Sharing out the kinetic energy in BeLiH₃⁹⁺ as a piece of the face-centred cubic lattice

Nuclei 1–5, of charges 1, 1, 4, 3, 1, are fixed at (0,1,1), (1,1,0), (2,0,2), (2,1,1) and (3,2,1), in units of 0.6/√2. An electron in ℝ³, at distances r₁, …, r₅ from them, has H = −½Δ − 1/r₁ − 1/r₂ − 4/r₃ − 3/r₄ − 1/r₅ in atomic units. How well do fragments of fewer than 5 nuclei bound its ground energy E from below?

Bounds are rounded outwards (lower ones down, upper ones up). Gaps, and the percentages of them closed, come from the printed bounds.

The point group is C₁, and no two sites are equivalent. The distances are
site | to 1 | to 2 | to 3 | to 4 | to 5
1 | 0 | 0.6 | 1.04 | 0.849 | 1.34
2 | 0.6 | 0 | 1.04 | 0.6 | 1.04
3 | 1.04 | 1.04 | 0 | 0.6 | 1.04
4 | 0.849 | 0.6 | 0.6 | 0 | 0.6
5 | 1.34 | 1.04 | 1.04 | 0.6 | 0

If H is an average of Hamiltonians with charges on fewer sites, E is at least the average of their ground energies, since H's ground state is a trial state for each of these fragments. Single atoms do best with charge 10 each and the weights 1/10, 1/10, 2/5, 3/10 and 1/10, which gives E ≥ −50. For more sites, a search with linear programs picks weights, and charges in steps of 0.5. Beyond pairs it skips some sets of sites, favouring the most spread out. Pairs are certified in spheroidal coordinates, larger fragments by Birman–Schwinger.

With nearest-neighbour pairs:
−½Δ − 6/r₁ − 6/r₂ (sites 0.6 apart) ≥ −30.08, weight 1/6
−½Δ − 6/r₃ − 3.5/r₄ (sites 0.6 apart) ≥ −24.08, weight 1/2
−½Δ − 6/r₃ − 4/r₄ ≥ −25.03, weight 1/6
−½Δ − 3.5/r₄ − 6/r₅ (sites 0.6 apart) ≥ −24.08, weight 1/6
The charges add up: (1/6)(6) = 1 on {1}; (1/6)(6) = 1 on {2}; (1/2)(6) + (1/6)(6) = 4 on {3}; (1/2)(3.5) + (1/6)(4) + (1/6)(3.5) = 3 on {4}; (1/6)(6) = 1 on {5}. So E ≥ −(1/6)(30.08) − (1/2)(24.08) − (1/6)(25.03) − (1/6)(24.08) ≥ −25.24.

With all pairs:
−½Δ − 5/r₁ − 5/r₄ (sites 0.849 apart) ≥ −19.39, weight 1/5
−½Δ − 5/r₂ − 5/r₃ (sites 1.04 apart) ≥ −17.85, weight 1/5
−½Δ − 5/r₃ − 5/r₄ (sites 0.6 apart) ≥ −22.78, weight 2/5
−½Δ − 5/r₃ − 5/r₅ (sites 1.04 apart) ≥ −17.85, weight 1/5
The charges add up: (1/5)(5) = 1 on {1}; (1/5)(5) = 1 on {2}; (1/5)(5) + (2/5)(5) + (1/5)(5) = 4 on {3}; (1/5)(5) + (2/5)(5) = 3 on {4}; (1/5)(5) = 1 on {5}. So E ≥ −(1/5)(19.39) − (1/5)(17.85) − (2/5)(22.78) − (1/5)(17.85) ≥ −20.13.

With triples:
−½Δ − 1.5/r₁ − 4/r₃ − 4/r₄ (sites 1.04, 0.849, 0.6 apart) ≥ −17.89, weight 1/2
−½Δ − 2/r₁ − 4/r₃ − 4/r₄ ≥ −18.46, weight 1/8
−½Δ − 1/r₂ − 4/r₃ − 4/r₄ (sites 1.04, 0.6, 0.6 apart) ≥ −17.55, weight 1/8
−½Δ − 3.5/r₂ − 4/r₃ − 4/r₅ (sites 1.04, 1.04, 1.04 apart) ≥ −16.35, weight 1/4
The charges add up: (1/2)(1.5) + (1/8)(2) = 1 on {1}; (1/8)(1) + (1/4)(3.5) = 1 on {2}; (1/2)(4) + (1/8)(4) + (1/8)(4) + (1/4)(4) = 4 on {3}; (1/2)(4) + (1/8)(4) + (1/8)(4) = 3 on {4}; (1/4)(4) = 1 on {5}. So E ≥ −(1/2)(17.89) − (1/8)(18.46) − (1/8)(17.55) − (1/4)(16.35) ≥ −17.54.

With quadruples:
−½Δ − 2.5/r₁ − 4/r₃ − 3/r₄ − 1.5/r₅ (sites 1.04, 0.849, 1.34, 0.6, 1.04, 0.6 apart) ≥ −18.05, weight 2/5
−½Δ − 1.5/r₂ − 4/r₃ − 3/r₄ − 0.5/r₅ (sites 1.04, 0.6, 1.04, 0.6, 1.04, 0.6 apart) ≥ −15.94, weight 1/5
−½Δ − 1.5/r₂ − 4/r₃ − 3/r₄ − 1/r₅ ≥ −16.55, weight 1/5
−½Δ − 2/r₂ − 4/r₃ − 3/r₄ − 0.5/r₅ ≥ −16.57, weight 1/5
The charges add up: (2/5)(2.5) = 1 on {1}; (1/5)(1.5) + (1/5)(1.5) + (1/5)(2) = 1 on {2}; (2/5)(4) + (1/5)(4) + (1/5)(4) + (1/5)(4) = 4 on {3}; (2/5)(3) + (1/5)(3) + (1/5)(3) + (1/5)(3) = 3 on {4}; (2/5)(1.5) + (1/5)(0.5) + (1/5)(1) + (1/5)(0.5) = 1 on {5}. So E ≥ −(2/5)(18.05) − (1/5)(15.94) − (1/5)(16.55) − (1/5)(16.57) ≥ −17.04.

All 5 nuclei together, with 8 Sturmian shells each, give −17.05 ≤ E ≤ −16.88 in 1.4 s. Gaps are measured from −16.88.
fragments | site sets tried | lower | gap/(−E) | previous gap closed | added time
atoms | 5 | −50 | 196% | – | –
nearest-neighbour pairs | 4 | −25.24 | 50% | 75% | 0.3 s
all pairs | 10 | −20.13 | 19% | 61% | 0.2 s
triples | 7 | −17.54 | 3.9% | 80% | 17 s
quadruples | 4 | −17.04 | 0.95% | 76% | 26 s
About 20% of the last gap is slack in the fragments' own floors, judging by uncertified energies.

By weight, the chosen pairs are 0.826 apart, against 0.875 over all 10 pairs. Searching again without one pair takes −20.13 to −27.41 for {3,4}, −20.81 for {2,3}, −20.52 for {1,4} and −20.52 for {3,5}. The pair bound lets each fragment choose its own state, with these uncertified moments:
state | ⟨−½Δ⟩ | ⟨1/r⟩ at 1 | ⟨1/r⟩ at 2 | ⟨1/r⟩ at 3 | ⟨1/r⟩ at 4 | ⟨1/r⟩ at 5
{1,4}, charges 5, 5 | 10.9 | 3.03 | – | – | 3.03 | –
{2,3}, charges 5, 5 | 11.1 | – | 2.90 | 2.90 | – | –
{3,4}, charges 5, 5 | 11.9 | – | – | 3.46 | 3.46 | –
{3,5}, charges 5, 5 | 11.1 | – | – | 2.90 | – | 2.90
all 5 | 7.6 | 1.09 | 1.25 | 3.30 | 2.60 | 1.22
On average they pay 11.4 of kinetic energy for 31.5 of attraction, where the real state pays 7.6 for 24.5.